Sums of squares for the compass ladder in a field

Each cell n ∈ ℤ has two spins ½, with Pauli matrices (Xₙ, Yₙ, Zₙ) and (X′ₙ, Y′ₙ, Z′ₙ), and

H = Σₙ [−XₙXₙ₊₁ − X′ₙX′ₙ₊₁ + 0.75 ZₙZ′ₙ − 0.5 (Zₙ + Z′ₙ)].

Bound the ground-state energy per cell, e, by writing H as a constant plus squares.

Bounds are rounded outwards (lower ones down, upper ones up), but values after ≈ are rounded to the nearest. Gaps come from the printed numbers.

Term by term, e ≥ −3.75. Anticommuting terms do better: (−X′₁X′₂ − 0.5Z′₁)² = 1.25 and (−X₁X₂ + 0.75Z₁Z′₁)² = 1.5625, which leaves −0.5Z₁, so e ≥ −0.5 − √1.25 − 1.25 ≥ −2.869.

A square A†A has a nonnegative mean, and a Pauli string's lies in [−1, 1]. Write ≃ for equality once summed over translates.
A = 5 − Z′₂ − 5X′₁X′₂ has A†A = 51 − 10Z′₂ − 50X′₁X′₂ ≃ 51 − 10Z′₁ − 50X′₁X′₂.
B = 2 − 5Z₂ − 3Z′₂ + 4iX₁Y₂ has B†B = 54 − 20Z₂ − 12Z′₂ + 30Z₂Z′₂ − 40X₁X₂ ≃ 54 − 20Z₁ − 12Z′₁ + 30Z₁Z′₁ − 40X₁X₂.
The summand of H is then ≃ 0.02 A†A + 0.025 B†B − 2.37, so e ≥ −2.37.

A better choice:
C = 12Z₂ + 3Z′₂ − 11iX₁Y₂ − 4X′₁X′₂ has C†C = 290 + 72Z₂Z′₂ − 264X₁X₂ − 96X′₁Z₂X′₂ ≃ 290 + 72Z₁Z′₁ − 264X₁X₂ − 96X′₁Z₂X′₂.
D = 3 − Z₂ − 3Z′₂ + Z₂Z′₂ − 2X′₁X′₂ + 2iX′₁Y′₂ has D†D = 28 − 12Z₂ − 12Z′₂ + 12Z₂Z′₂ − 24X′₁X′₂ + 8X′₁Z₂X′₂ ≃ 28 − 12Z₁ − 12Z′₁ + 12Z₁Z′₁ − 24X′₁X′₂ + 8X′₁Z₂X′₂.
The summand of H is then ≃ (1/288) C†C + (1/24) D†D − 313/144 − (1/12) X₁X₂, so e ≥ −313/144 − 1/12 = −325/144 ≈ −2.2569.

Matrix-product states of bond dimension χ give e ≤ −2.1567 (χ = 2) and −2.1572 (χ = 4 to 32). From its unrounded means, the best has ⟨C†C⟩ = 13.05 and ⟨D†D⟩ = 1.18. With their weights these contribute 0.0453 + 0.0492 = 0.0945 to its excess of about 0.0997 over −325/144, and the leftover strings the rest. The best product state found has −2.0909, which puts the correlation energy at about 0.0663. Gaps to −2.1572 below are fractions of that.

A semidefinite program finds the best squares built from all strings, of limited length, in a window of sites (ordered 1, 1′, 2, …), with leftover terms of H bounded by their size:

most factors | most sites spanned | window | strings | e ≥ | gap | time
1 | 1 | 4 | 13 | −2.850 | 10× | 0.02 s
1 | 1 | 12 | 37 | −2.83201 | 10× | 0.03 s
2 | 2 | 4 | 40 | −2.25001 | 140% | 0.03 s
2 | 2 | 10 | 112 | −2.193 | 54% | 0.1 s
2 | 3 | 6 | 100 | −2.186 | 43% | 0.07 s
3 | 3 | 4 | 112 | −2.25001 | 140% | 0.05 s
3 | 3 | 6 | 208 | −2.169 | 18% | 0.3 s
2 | 3 | 10 | 184 | −2.176 | 28% | 0.3 s
3 | 3 | 8 | 304 | −2.1609 | 5.6% | 2 s
3 | 4 | 6 | 397 | −2.1635 | 9.5% | 1 s
4 | 4 | 6 | 640 | −2.1633 | 9.2% | 3 s

So −2.1609 ≤ e ≤ −2.1572. The lower bound comes from the row (3, 3, 8), by a separate certificate that is not printed.

uncertified mean | best row's optimum | trial state
XₙXₙ₊₁ | 0.934 | 0.937
X′ₙX′ₙ₊₁ | 0.934 | 0.937
ZₙZ′ₙ | −0.150 | −0.145
Zₙ | 0.181 | 0.174
Z′ₙ | 0.181 | 0.174
X′ₙZₙ₊₁X′ₙ₊₁ | 0.209 | 0.199